The mean square radius and inner probability of the relative motion of two trapped electrons, for l = 3

One particle moves in the 3D continuum with H = −½∇² + V, where V = 1/r + r²/2. Its lowest state with angular momentum l = 3 is ψ, with energy E₀. Enclose the mean square radius ⟨r²⟩ and the inner probability P that r < 3, using trial functions that are r³ exp(−κr) times a polynomial of n terms. Bounds are rounded outwards. Widths are taken from the printed bounds; other table entries, intermediate steps and diagnostics use unrounded values.

The bound τ is rounded up, except where it multiplies another number. The table's energies E are rounded up too.

Dropping the repulsion leaves an oscillator, so the second l = 3 level is at least β = 13/2.

Take the radial trial function φ = (1 − 3r)g, with g = r³ exp(−8r/3). Averages over the density g²r² are [rᵏ] = (k + 8)!/(40320×(16/3)ᵏ). Hφ = hg, with h = 71/(3r) − 419/9 + 32r/3 + r²/2 − 3r³/2. The squared norm is 1 − 81/8 + 3645/128 = 2477/128, while [(1 − 3r)h] ≈ 142/9 − 1058/9 + 4059/16 − 25515/256 − 40095/2048 + 66.07452 ≈ 98.7386 and [h²] ≈ 512.273. So E ≈ 5.1024, which before rounding leaves the variance σ² ≈ 0.43786. By Temple and Eckart, φ's angle to ψ has tan θ ≤ τ = σ/(β − E) = 0.66171/1.3976 ≈ 0.474.

A small angle alone does not bound an unbounded A. But expanding ⟨ψ|A|φ⟩ about either state shows that their means differ by at most τ(Δ + Δ_ψ), where Δ and Δ_ψ are the standard deviations of A in φ and ψ. For A = r², φ has ⟨A⟩ = 787725/158528 ≈ 4.969 and ⟨A²⟩ ≈ 33.356, so Δ = 2.944. The gap limits ψ's spread: Aψ's excited part has the energy ½⟨A′²⟩, so Δ_ψ² ≤ ⟨A′²⟩/(2(β − E)) = 1.431⟨r²⟩. The unknown X = ⟨r²⟩ then obeys X ≤ 6.363 + 0.5664√X, so X ≤ 7.961. From below, A ≥ 0 is enough (Weinhold): ⟨A⟩ ≥ ⟨ψ|A|φ⟩²/4.969 ≥ (4.969 − 0.4734×2.944)²/(4.969(1 + τ²)) ≈ 2.101.

In φ, P = 1 − 820840 exp(−16) ≈ 0.9076 = sin²(1.262). A projector's angle changes by at most θ ≤ 0.4422, so P lies in [0.53, 1.00].

Each row takes the round κ with the least τ, in a range set by a numerical estimate of ⟨r⟩, with round coefficients up to n = 2 and Ritz vectors beyond, all evaluated in exact rationals. The times leave out the search:
n | κ | ms | E | σ | τ | ⟨r²⟩ in φ | in ψ | P in φ | in ψ
1 | 2 | 0.4 | 5.31250 | 1.23 | 1.04 | 5.625 | [0.2, 14.9] | 0.8450 | [0.12, 1.00]
2 | 8/3 | 1 | 5.10237 | 0.662 | 0.474 | 4.969 | [2.10, 7.97] | 0.9076 | [0.53, 1.00]
3 | 10/3 | 2 | 5.03344 | 0.474 | 0.324 | 4.850 | [3.04, 6.64] | 0.9327 | [0.70, 1.00]
4 | 11/3 | 2 | 5.02423 | 0.312 | 0.212 | 4.858 | [3.70, 5.99] | 0.9353 | [0.798, 0.998]
6 | 11/3 | 3 | 5.00852 | 0.0875 | 0.0587 | 4.766 | [4.49, 5.05] | 0.9522 | [0.924, 0.975]
8 | 11/3 | 4 | 5.00775 | 0.0292 | 0.0196 | 4.759 | [4.67, 4.86] | 0.9542 | [0.945, 0.963]
12 | 9/2 | 9 | 5.00769 | 0.00180 | 0.00121 | 4.758 | [4.752, 4.764] | 0.9546 | [0.9540, 0.9552]

The last intervals are 0.25% and 0.13% of their middles wide. Finite differences (uncertified) give ⟨r²⟩ = 4.758 and P = 0.9546, and the rest of the spectrum from 6.98, so β keeps 76% of the gap. The worked φ's true tan θ is 0.15, against 0.48. For ⟨r²⟩, the true Δ_ψ is 2.20, against the last row's bound of 2.53.